The best order of 6 unequal ions in a linear harmonic trap

6 classical particles move on the x axis: 4 of kind A (charge q = 1, trap energy 1.5x²), 1 of kind B (charge q = 4, trap energy 0.5x²) and 1 of kind C (charge q = 4, trap energy 2x²). A pair at distance r adds qq′/r. Find the order in the ground state, and enclose its energy E₀.

Bounds, including the cost of other orders, are rounded outwards (lower ones down, upper ones up), and the closest rival's energy down and its slack up. Percentages come from the printed bounds.

Clusters first. Write each trap energy as kx²/2. The k total 17, so Lagrange's identity bounds the trap energy below by Σ_pairs kk′r²/34, and each pair can be minimized alone.
pair | number | energy | best r | minimum
AA | 6 | (9/34)r² + 1/r | 1.236 | 1.2135
AB | 4 | (3/34)r² + 4/r | 2.83 | 2.1201
AC | 4 | (6/17)r² + 4/r | 1.783 | 3.3654
BC | 1 | (2/17)r² + 16/r | 4.082 | 5.8800
So E₀ ≥ 35.10. The sum of a triple's three such pair energies has the minimum (certified as below) AAA 4.062 (×4), AAB 5.627 (×6), AAC 8.474 (×6), BAC 11.404 (×4). Each pair lies in 4 triples, and dividing the total by 4 gives E₀ ≥ 36.61. The 15 clusters of 4, divided by 6, give 37.77. The 6 clusters of 5, divided by 4, give 38.70.

In a fixed order each pair energy is convex in x′ − x, so it lies above its tangent at trial positions, a constant force qq′/r². The particles then decouple. With G the net force on one from the others, minimizing kx²/2 − Gx gives E ≥ E_trial − Σ (kx − G)²/(2k) for that whole order. Take BAAAAC at −3.1, −1.15, −0.55, −0.02, 0.54, 1.66. For each later particle, a row gives the distance, the pair energy and the force on that particle.
B₁ | 1.95, 2.051, 1.052 | 2.55, 1.569, 0.615 | 3.08, 1.299, 0.422 | 3.64, 1.099, 0.302 | 4.76, 3.361, 0.706
A₂ | 0.6, 1.667, 2.778 | 1.13, 0.885, 0.783 | 1.69, 0.592, 0.35 | 2.81, 1.423, 0.507
A₃ | 0.53, 1.887, 3.56 | 1.09, 0.917, 0.842 | 2.21, 1.81, 0.819
A₄ | 0.56, 1.786, 3.189 | 1.68, 2.381, 1.417
A₅ | 1.12, 3.571, 3.189
particle | G | kx | slack
B₁ | −3.097 | −3.1 | 4.5×10⁻⁶
A₂ | −3.366 | −3.45 | 0.0012
A₃ | −1.828 | −1.65 | 0.0053
A₄ | 0.159 | −0.06 | 0.0080
A₅ | 1.494 | 1.62 | 0.0026
C₆ | 6.638 | 6.64 | 5.0×10⁻⁷
The rows' pair energies sum to 9.379 + 4.567 + 4.614 + 4.167 + 3.571, and the trap adds 13.192. The minimum for BAAAAC is therefore in [39.472, 39.490].

trial for BAAAAC | lower | upper | gap/E₀
equal spacing 1 from −2.9, matched to the equilibrium | 21 | 46 | 63%
equilibrium rounded to 0.1 | 37.9 | 39.7 | 4.6%
equilibrium rounded to 0.01 | 39.472 | 39.490 | 0.046%
equilibrium rounded to 0.001 | 39.488448 | 39.488491 | 0.00011%
Measured from the final upper bound, the cluster bounds leave 11%, 7.3%, 4.4% and 2.0%.

The closest rival, AAAACB, taken at −1.5, −0.9, −0.4, 0.1, 1.1, 3.6, has the unbalanced forces −0.24, −0.72, −0.001, 0.764, 0.409, −0.112, so it can't go below its energy less its slack, 42.366 − 0.221 = 42.145. Certifying all 15 orders (up to reflection) at their equilibria, in interval arithmetic, took 0.03 s.
rank | order | spacings | E, at least
1 | BAAAAC | 1.95, 0.59, 0.54, 0.55, 1.12 | 39.488485
2 | AAAACB | 0.60, 0.53, 0.53, 1.00, 2.45 | 42.33
3 | ACAAAB | 0.93, 0.95, 0.55, 0.59, 1.97 | 42.67
4 | AAACAB | 0.60, 0.54, 0.89, 0.94, 2.03 | 43.94
5 | AACAAB | 0.60, 0.87, 0.90, 0.60, 2.00 | 44.03
6 | ABAAAC | 0.81, 1.06, 0.54, 0.55, 1.12 | 48.92
7 | ABAACA | 0.80, 1.07, 0.55, 0.95, 0.90 | 52.50
8 | AAAABC | 0.59, 0.51, 0.51, 0.92, 1.46 | 52.67
9 | AABAAC | 0.56, 0.78, 0.89, 0.55, 1.12 | 52.82
10 | AAABAC | 0.57, 0.51, 0.81, 0.87, 1.13 | 53.96
11 | AACABA | 0.59, 0.84, 0.92, 1.10, 0.79 | 54.31
12 | AAACBA | 0.59, 0.52, 0.85, 1.52, 0.78 | 54.87
13 | AABACA | 0.56, 0.77, 0.92, 0.96, 0.88 | 56.75
14 | AAABCA | 0.57, 0.50, 0.80, 1.34, 0.85 | 58.40
15 | AABCAA | 0.55, 0.76, 1.35, 0.82, 0.58 | 59.07
The first equilibrium's energy is at most 39.488486. So 39.488485 ≤ E₀ ≤ 39.488486, and the ground state is BAAAAC. Any inequivalent order costs at least 2.8 more, about 7.1% of E₀.